Is there a gap in a qutrit chain with the move 11 ↔ 20?

Each site of an infinite chain has the states |0⟩, |1⟩, |2⟩, and H = Σhᵢ, where hᵢ acts on 2 consecutive sites as P₁, the projector on
P₁: |11⟩ − 3|20⟩
Bound Δ, the infimum of the positive spectrum over all finite defects and domain walls between zero-energy states.

All bounds are rounded outwards (lower ones down, upper ones up). The percentage width comes from the printed bounds.

The moves conserve the count N(1) + 2N(2). Up to period 3, the repeating patterns on which no term acts are 0, 2, 01, 12, 001, 021 and 122.

Upper bounds. H maps a finite defect in such patterns only to other shapes and positions of it, and any positive level among these is at least Δ. A search of thousands of defects for low levels gave these examples:
- …000 12 000…, …000 111 000… and …000 201 000… form a closed class, which stays in place. On it 10H = [[9,−3,0], [−3,2,−3], [0,−3,9]]. Here there is 1 zero mode, and the next level is 9/10.
- …222 02 000…, …222 112 000…, …222 011 000…, …222 1111 000… and …222 1201 000… form a closed class, which stays in place. On it 10H = [[18,−3,−3,0,0], [−3,10,0,−3,0], [−3,0,10,−3,0], [0,−3,−3,3,−3], [0,0,0,−3,9]]. Here there is 1 zero mode, and the next level is at most 0.8650, a root of 500x³ − 2000x² + 2490x − 981.
- …222 011112 000… belongs to a closed class of 34 shapes, which stays in place. Here there is 1 zero mode, and the next level is at most 0.8298.
- …222 0111112 000… reaches 55 shapes. Keeping 3, 10, 40, 55 of them, always adding the narrowest neighbour (widths up to 7, 8, 9, 9), and minimizing ⟨H²⟩/⟨H⟩, which ignores zero modes, gives Δ ≤ 2.17, 1.65, 0.965, 0.828.

On 3 sites, h₁+h₂ splits the strings on which it acts into connected classes:
011 020 (and 3 more with this spectrum): [[1,−3], [−3,9]]/10, eigenvalues 0, 1
111 120 201: [[2,−3,−3], [−3,9,0], [−3,0,9]]/10, eigenvalues 0, 9/10, 11/10

On 4 sites, h₁+h₂+h₃ has these classes:
0011 0020 (and 13 more with this spectrum): [[1,−3], [−3,9]]/10, eigenvalues 0, 1
0111 0120 0201 (and 3 more with this spectrum): [[2,−3,−3], [−3,9,0], [−3,0,9]]/10, eigenvalues 0, 9/10, 11/10
1111 1120 1201 2011 2020: [[3,−3,−3,−3,0], [−3,10,0,0,−3], [−3,0,9,0,0], [−3,0,0,10,−3], [0,−3,0,−3,18]]/10, characteristic polynomial x(x − 1)(500x³ − 2000x² + 2490x − 981), eigenvalues 0, 0.865, 1, 1.13, 2.00

A short certificate, checked exactly, is M = {h₁,h₂} + (1/10)h₁ + (1/10)h₂ ≥ 0, with h² = h. The anticommutators have total weight 1 at distance 1, as in H², and farther terms commute and have products ≥ 0. So the translates of M add up to at most H² − (4/5)H, and Δ ≥ 4/5. On each class of connected states on which a term acts, M is
011 020 (and 3 more with this spectrum): [[1,−3], [−3,9]]/100, eigenvalues 0, 1/10
111 120 201: [[4,−6,−6], [−6,9,9], [−6,9,9]]/100, eigenvalues 0 (×2), 11/50

Lower bounds. Let εₘ be the least nonzero level of m consecutive terms with open ends. Terms more than 1 apart commute, so their products are ≥ 0, and ‖h‖ ≤ 1. Squaring the block and adding its translates, as Knabe did, then gives Δ ≥ (mεₘ − 1)/(m − 1). More flexibly, a semidefinite program makes Σᵢⱼhᵢhⱼ/(m − |i − j|) − γΣhᵢ/m + Y⊗1 − 1⊗Y ≥ 0 on the block, where Y acts on the excited states of m − 1 terms, within each class of strings that they connect. Over all translates Y cancels and only distant products are missing, so H² ≥ γH and Δ ≥ γ.
m | largest matrix | εₘ ≥ | in the class of | Knabe | unknowns in Y | γ | seconds
2 | 3 | 9/10 | 111 | 4/5 | 1 | 0.800 | 0.01
3 | 5 | 0.8649 | 1111 | 0.797 | 7 | 0.816 | 0.04
4 | 8 | 0.8484 | 11111 | 0.797 | 36 | 0.816 | 0.1
5 | 13 | 0.8392 | 111111 | 0.799 | 164 | 0.816 | 0.5
6 | 21 | 0.8335 | 1111111 | 0.8002 | 701 | 0.816 | 3
7 | 34 | 0.8297 | 11111111 | 0.801 | 2883 | 0.816 | 12

What mattered at m = 6. Each version of that inequality is limited by a worst block state (uncertified), whose products at distance 0, 1, … add up to about the best γ, in units of its energy. With Y = 0 it has 6, 18, 26, 26, 18, 6% of its energy on successive terms, whereas Y forces equal shares.
version | products by distance | γ
Y = 0 | 1.000, −0.201, 0.001, ≈0, ≈0, ≈0 | 0.8005
no products beyond distance 1 | 1.000, −0.191 | 0.809
full | 1.000, −0.184, 0.001, ≈0, ≈0, ≈0 | 0.816

So 0.816 ≤ Δ ≤ 0.828, a width of 1.4% of the upper bound.